Counting the levels of LiH³⁺ under −2/9 at R = 15

An electron in ℝ³ has H = −½Δ − 3/r_A − 1/r_B in atomic units, with A and B fixed 15 apart. How many states, not counting spin, lie below E = −2/9?

Intervals for energies are rounded outwards (lower ends down, upper ends up). The percentage comes from the printed numbers.

The united atom, of charge 4, has n < 6 there, or 1 + 4 + 9 + 16 + 25 = 55 states. The classical phase space holds 56.0. None of this is a proof.

With ξ = (r_A+r_B)/15, η = (r_B−r_A)/15 and axial angular momentum ±m, 2r_Ar_B(H + 2/9) splits into
X = −∂(ξ²−1)∂ + m²/(ξ²−1) + 25(ξ²−1) − 60ξ and Y = −∂(1−η²)∂ + m²/(1−η²) + 25(1−η²) − 30η.
Its positive prefactor keeps the number of negative directions, so each pair of eigenvalues with αᵢ + βⱼ < 0 is one level under −2/9, whose united-atom name has l = j+m and n = i+l+1. On Laguerre and Legendre series X and Y are diagonal plus squares. Dropping all squares gives αᵢ ≥ 10(2i+m+1) − m²/4 − 90 and βⱼ ≥ l(l+1) − 30. Keeping the squares among the first N and L coefficients raises these floors, and setting the other coefficients to zero gives ceilings. That brackets the number of levels at each m:
N | L | m=0 | m=1 | m=2 | m=3 | m=4 | m≥5 | states | time
0 | 0 | 0–42 | 0–33 | 0–24 | 0–17 | 0–10 | 0–7 | 0–224 | 1 ms
2 | 3 | 6–38 | 5–28 | 4–19 | 2–11 | 1–4 | 0–1 | 30–164 | 8 ms
3 | 5 | 11–32 | 8–20 | 5–10 | 3–4 | 1 | 0 | 45–102 | 10 ms
4 | 7 | 15–23 | 10–13 | 6–7 | 3 | 1 | 0 | 55–71 | 10 ms
5 | 9 | 16–18 | 11 | 7 | 3 | 1 | 0 | 60–62 | 20 ms
6 | 12 | 16–17 | 11 | 7 | 3 | 1 | 0 | 60–61 | 20 ms
8 | 16 | 16 | 11 | 7 | 3 | 1 | 0 | 60 | 30 ms

Here are the eigenvalues, each certified to a unit in its last place, and the last β with which each α has a negative sum. All of them grow with m, so the first empty m ends the list.
m = 0: α = −57.11, −44.70, −27.09, −5.73, 18.72, …; β = −18.18, 3.96, 22.22, 33.31, 37.20, 46.16, 57.18, …. −57.11 pairs up to 46.16 (1sσ to 6hσ); −44.70 pairs up to 37.20 (2sσ to 6gσ); −27.09 pairs up to 22.22 (3sσ to 5dσ); −5.73 pairs up to 3.96 (4sσ, 5pσ).
m = 1: α = −52.7, −37.1, −17.4, 5.6, 31.5, …; β = −6.2, 14.2, 30.0, 38.6, 46.3, 57.4, …. −52.7 pairs up to 46.3 (2pπ to 6hπ); −37.1 pairs up to 30.0 (3pπ to 5fπ); −17.4 pairs up to 14.2 (4pπ, 5dπ); 5.6 pairs up to −6.2 (5pπ).
m = 2: α = −47.7, −29.4, −7.8, 16.8, …; β = 6.0, 24.6, 38.1, 47.2, 57.9, …. −47.7 pairs up to 47.2 (3dδ to 6hδ); −29.4 pairs up to 24.6 (4dδ, 5fδ); −7.8 pairs up to 6.0 (5dδ).
m = 3: α = −42.1, −21.7, 1.8, …; β = 18.5, 35.4, 47.8, …. −42.1 pairs up to 35.4 (4fφ, 5gφ); −21.7 pairs up to 18.5 (5fφ).
m = 4: α = −36.2, −13.8, …; β = 31.4, 47.0, …. −36.2 pairs up to 31.4 (5gγ).
m = 5: α = −30.0, …; β = 45.0, …. No sum is negative.
That makes exactly 16 + 2×(11 + 7 + 3 + 1) = 60 states.

Compared with the united atom, 6hπ, 6hσ, 6hδ and 6gσ have sunk below −2/9 while 5sσ has risen above −2/9. As 60 > 55, merging the nuclei, which does bound the ground state from below, fails for excited ones. The last level in is 5pπ, in [−0.22400, −0.22399], and the first out is 7iσ, in [−0.22162, −0.22161]. Phase space was 6.7% too low.

At R = 7.5, X's last terms become 6.25(ξ²−1) − 30ξ, and Y's 6.25(1−η²) − 15η.
m = 0: α = −37.1, −29.2, −20.9, −9.3, 5.0, 21.4, …; β = −8.3, 3.8, 12.5, 17.5, 24.5, 34.0, 45.8, …. −37.1 pairs up to 34.0 (1sσ to 6hσ); −29.2 pairs up to 24.5 (2sσ to 6gσ); −20.9 pairs up to 17.5 (3sσ to 6fσ); −9.3 pairs up to 3.8 (4sσ, 5pσ); 5.0 pairs up to −8.3 (5sσ).
m = 1: α = −36.6, −26.9, −16.1, −2.9, 12.5, …; β = −1.4, 9.4, 17.1, 24.5, 34.1, 45.8, …. −36.6 pairs up to 34.1 (2pπ to 6hπ); −26.9 pairs up to 24.5 (3pπ to 6gπ); −16.1 pairs up to 9.4 (4pπ, 5dπ); −2.9 pairs up to −1.4 (5pπ).
m = 2: α = −35.4, −24.1, −11.5, 3.1, …; β = 6.0, 15.9, 24.4, 34.1, 45.9, …. −35.4 pairs up to 34.1 (3dδ to 6hδ); −24.1 pairs up to 15.9 (4dδ, 5fδ); −11.5 pairs up to 6.0 (5dδ).
m = 3: α = −33.9, −21.1, −7.0, …; β = 14.1, 24.1, 34.2, …. −33.9 pairs up to 24.1 (4fφ, 5gφ); −21.1 pairs up to 14.1 (5fφ).
m = 4: α = −32.1, −17.9, …; β = 23.4, 34.3, …. −32.1 pairs up to 23.4 (5gγ).
m = 5: α = −30.0, …; β = 34.2, …. No sum is negative.
That makes exactly 18 + 2×(12 + 7 + 3 + 1) = 64 states. From R = 15, the list gains 5sσ, 6gπ and 6fσ.

At R = 30, X's last terms become 100(ξ²−1) − 120ξ, and Y's 100(1−η²) − 60η.
m = 0: α = −105.8, −74.0, −37.2, 3.6, 47.9, …; β = −38.1, 4.0, 42.1, 75.4, 75.5, 100.9, 103.3, 118.1, …. −105.8 pairs up to 103.3 (1sσ to 7iσ); −74.0 pairs up to 42.1 (2sσ to 4dσ); −37.2 pairs up to 4.0 (3sσ, 4pσ); 3.6 pairs up to −38.1 (4sσ).
m = 1: α = −91.2, −56.7, −17.8, 24.8, …; β = −16.1, 24.1, 60.0, 90.3, 90.6, 110.0, …. −91.2 pairs up to 90.6 (2pπ to 6hπ); −56.7 pairs up to 24.1 (3pπ, 4dπ); −17.8 pairs up to −16.1 (4pπ).
m = 2: α = −76.2, −39.3, 1.6, …; β = 6.0, 44.2, 77.8, …. −76.2 pairs up to 44.2 (3dδ, 4fδ); −39.3 pairs up to 6.0 (4dδ).
m = 3: α = −61.0, −21.9, …; β = 28.2, 64.4, …. −61.0 pairs up to 28.2 (4fφ).
m = 4: α = −45.6, …; β = 50.6, …. No sum is negative.
That makes exactly 13 + 2×(8 + 3 + 1) = 37 states. From R = 15, the list gains 7iσ but loses 14 levels.